Three lower bounds compared for a well with exponential walls

A particle on the line has H = −d²/dx² + V with V = 2e^(−2x) − 2e^(−x) − (1/4)e^x + 2e^(2x) (ħ²/2m = 1). E₀ is its lowest energy. Bound E₀ by a solvable potential, by a factorization and by Temple's inequality.

Bounds are rounded outwards (lower ones down, upper ones up), and energy variances are rounded up. Gaps, percentages and ratios of misses come from the rounded numbers as printed.

Put y = e^(−x) > 0, so that y′ = −y and V = 2y² − 2y − 1/(4y) + 2/y².

The Morse potential V₀ = 16y²/9 − 44y/9 has levels eₙ = −(4/3 − n)² for n < 4/3, and a continuum from 0. Since
  y²(V − V₀ − 29/6) = 2y⁴/9 + 26y³/9 − 29y²/6 − y/4 + 2 = (y − 1)²(2y²/9 + 10y/3 + 7/16) + (169/144)(y − 15/13)² ≥ 0
min–max gives E₀ ≥ −16/9 + 29/6 = 55/18.

For real W(x), integrating ‖ψ′ + Wψ‖² by parts gives H = A†A + U, with A = d/dx + W and U = V + W′ − W². As A†A ≥ 0, E₀ ≥ inf U, and a number lies under U if the difference can be written with no negative term. With W = by + a/y, U = (2 − b²)y² − (b + 2)y − 2ab + (a − 1/4)/y + (2 − a²)/y², and inf U is largest near a = 1.41 and b = −1.20. For W = 7/(5y) − 6y/5,
  W′ = 6y/5 + 7/(5y) and W² = 36y²/25 − 84/25 + 49/(25y²)
  U = 14y²/25 − 4y/5 + 84/25 + 23/(20y) + 1/(25y²)
  y²(U − 83/20) = 14y⁴/25 − 4y³/5 − 79y²/100 + 23y/20 + 1/25 = (y − 4/3)²(14y²/25 + 1089y/1600 + 9/400) + 61y³/4800 + y²/144 ≥ 0
so E₀ ≥ 83/20 = 4.15.

Let E₁ be the next level. The Morse potential V₀ = 16y²/9 − 68y/9 has levels eₙ = −(7/3 − n)² for n < 7/3, and a continuum from 0. Since
  y²(V − V₀ − 29/4) = 2y⁴/9 + 50y³/9 − 29y²/4 − y/4 + 2 = (y − 5/6)²(2y²/9 + 160y/27 + 20/9) + (1/4)(y − 4/3)² + 5y/972 + 1/81 ≥ 0
min–max gives E₁ ≥ −16/9 + 29/4 = 197/36 > 65/12. If E₁ ≥ ρ, then (H − E₀)(H − ρ) ≥ 0, so a state of mean energy η < ρ and variance σ² gives Temple's bounds η − σ²/(ρ − η) ≤ E₀ ≤ η.

For ψ = φ = y^(7/2) e^(−3y), (H + 49/4)ψ = (−7y² + 22y − 1/(4y) + 2/y²)φ. Averaging over the normalized φ², ⟨yⁿ⁺¹⟩/⟨yⁿ⟩ = (n + 7)/6, so ⟨1/y⁴⟩ = 18/5, ⟨1/y³⟩ = 9/5, ⟨1/y²⟩ = 6/5, ⟨1/y⟩ = 1, ⟨y⟩ = 7/6, ⟨y²⟩ = 14/9, ⟨y³⟩ = 7/3 and ⟨y⁴⟩ = 35/9. Then
  (ψ, (H + 49/4)ψ) = ⟨−7y² + 22y − 1/(4y) + 2/y²⟩ = −98/9 + 77/3 − 1/4 + 12/5 = 3047/180
  ‖(H + 49/4)ψ‖² = ⟨49y⁴ − 308y³ + 484y² + 7y/2 − 39 + 88/y + 1/(16y²) − 1/y³ + 4/y⁴⟩ = 1715/9 − 2156/3 + 6776/9 + 49/12 − 39 + 88 + 3/40 − 9/5 + 72/5 = 104593/360
so η = −49/4 + 3047/180 = 421/90 and σ² = 104593/360 − (3047/180)² < 3.99. Thus E₀ ≥ 421/90 − 3.99/(65/12 − 421/90) = −13/18 > −0.73.

So 4.15 ≤ E₀ ≤ 4.68, a gap of 18% of the zero-point energy (2.90). Numerically (uncertified) E₀ ≈ 4.534. On the same scale the lower bounds 3.05, 4.15 and −0.73 miss it by 51%, 13% and 182%, and the upper by 5.0%. Here the factorization comes 1.484/0.384 ≈ 3.9 times closer than the solvable potential.